Three proposed lower bounds for masses 1, 1 and ∞ and charges −1, −3/4 and 12

In the 3D continuum (ħ = 1), three particles with masses 1, 1 and ∞ and charges −1, −3/4 and 12 have
H = p₁²/2 + p₂²/2 + 3/(4r₁₂) − 12/r₁₃ − 9/r₂₃.
E is the bottom of the spectrum, with particle 3 fixed, with no exchange symmetry imposed.
Test these claims.
(a) The state exp(−12r₁₃ − 9r₂₃) minimizes the rest of H, and any change to it costs energy, so adding its repulsion gives E ≥ −225/2 + (3/4)·6.402.
(b) In exp(−12r₁₃ − 9r₂₃), H has a mean of −107.698 and a variance of 16.46. Free particles have energy 0, so by Temple's inequality E ≥ −107.698 − 16.46/107.698.
(c) The exact ground state has ⟨1/r₁₂⟩ ≥ 1/(⟨r₁₃⟩ + ⟨r₂₃⟩), and 1s orbitals have ⟨r⟩ = 1/8 and 1/6, so E ≥ −225/2 + (3/4)/(1/8 + 1/6).

Final and intermediate bounds are rounded outwards (lower ones down, upper ones up) unless marked otherwise, with their coefficients rounded in the safe direction, a claim's repulsion down and a claim's variance up. The gap comes from the printed bounds.

1. A trial state. Any state's mean energy bounds E from above. Put r₁₂ = x + y, r₁₃ = x + z, r₂₃ = y + z, with volume r₁₂r₁₃r₂₃ dx dy dz. For the weight exp(−αx − βy − γz), let Π = αβγ. In units of 1/Π³, the overlap (the integral of 1) is 2(α + β + γ)(αβ + αγ + βγ) − 4Π, and the integral of 1/r₁₂ is 2α²β² + (α + β + γ)Π. By parts, ψ = e^(−F) has ⟨p²⟩ = ⟨∇²F⟩/2. Take ψ = exp(−11r₁₃/2 − 4r₂₃).
ψ² has (α, β, γ) = (11, 8, 19), Π = 1672 and overlap 2·38·449 − 4·1672 = 27436. 1/r₁₂ gives 2·88² + 63536 = 79024, 1/r₁₃ gives 2·209² + 63536 = 150898 and 1/r₂₃ gives 2·152² + 63536 = 109744.
Then p₁² gives (11/2)·150898 = 829939 and p₂² gives 4·109744 = 438976. The kinetic energy is (1/2)·829939 + (1/2)·438976 = 1268915/2 and the net attraction is −(3/4)·79024 + 12·150898 + 9·109744 = 2739204.
Multiplying the exponents by λ gives ⟨H⟩ ≤ 23.125λ² − 99.83977λ. At λ ≈ 2.159, E ≤ −99.83977²/(4·23.125) ≤ −107.761.

2. A bound that holds. Without 3/(4r₁₂) the ground state is exp(−12r₁₃ − 9r₂₃), at −72 − 81/2 = −225/2, and the next level is 243/8 higher. The bare ground state has ⟨r₁₂⟩ = 3/24 + 3/18 − (3·12² + 7·12·9 + 3·9²)/(2·21³) ≤ 0.2145, so by Cauchy–Schwarz 3/(4r₁₂) is at least (3/4)/0.2145 times its projector. That lifts this one state and leaves the next level where it is.
E ≥ −225/2 + min((3/4)/0.2145, 243/8) = −31175/286 ≥ −109.004.

3. The claims.
(a) comes to −107.699 (rounded down), and is false: the trial state lies at least 0.062 below it. A small change costs only at second order, and lowers the repulsion at first order. First-order perturbation theory is an upper bound.
(b) comes to about −107.851, which the bounds here don't decide. The argument fails. Temple needs the rest of the spectrum to lie above 0, but a continuum already starts at −72.
(c) comes to −109.928 (rounded up). That's true, as E ≥ −109.004, but the argument fails. Those radii belong to the bare orbitals, and nothing here bounds the exact state's.

Result: −109.004 ≤ E ≤ −107.761. The gap is 1.2% of the trial state's total binding, 107.761.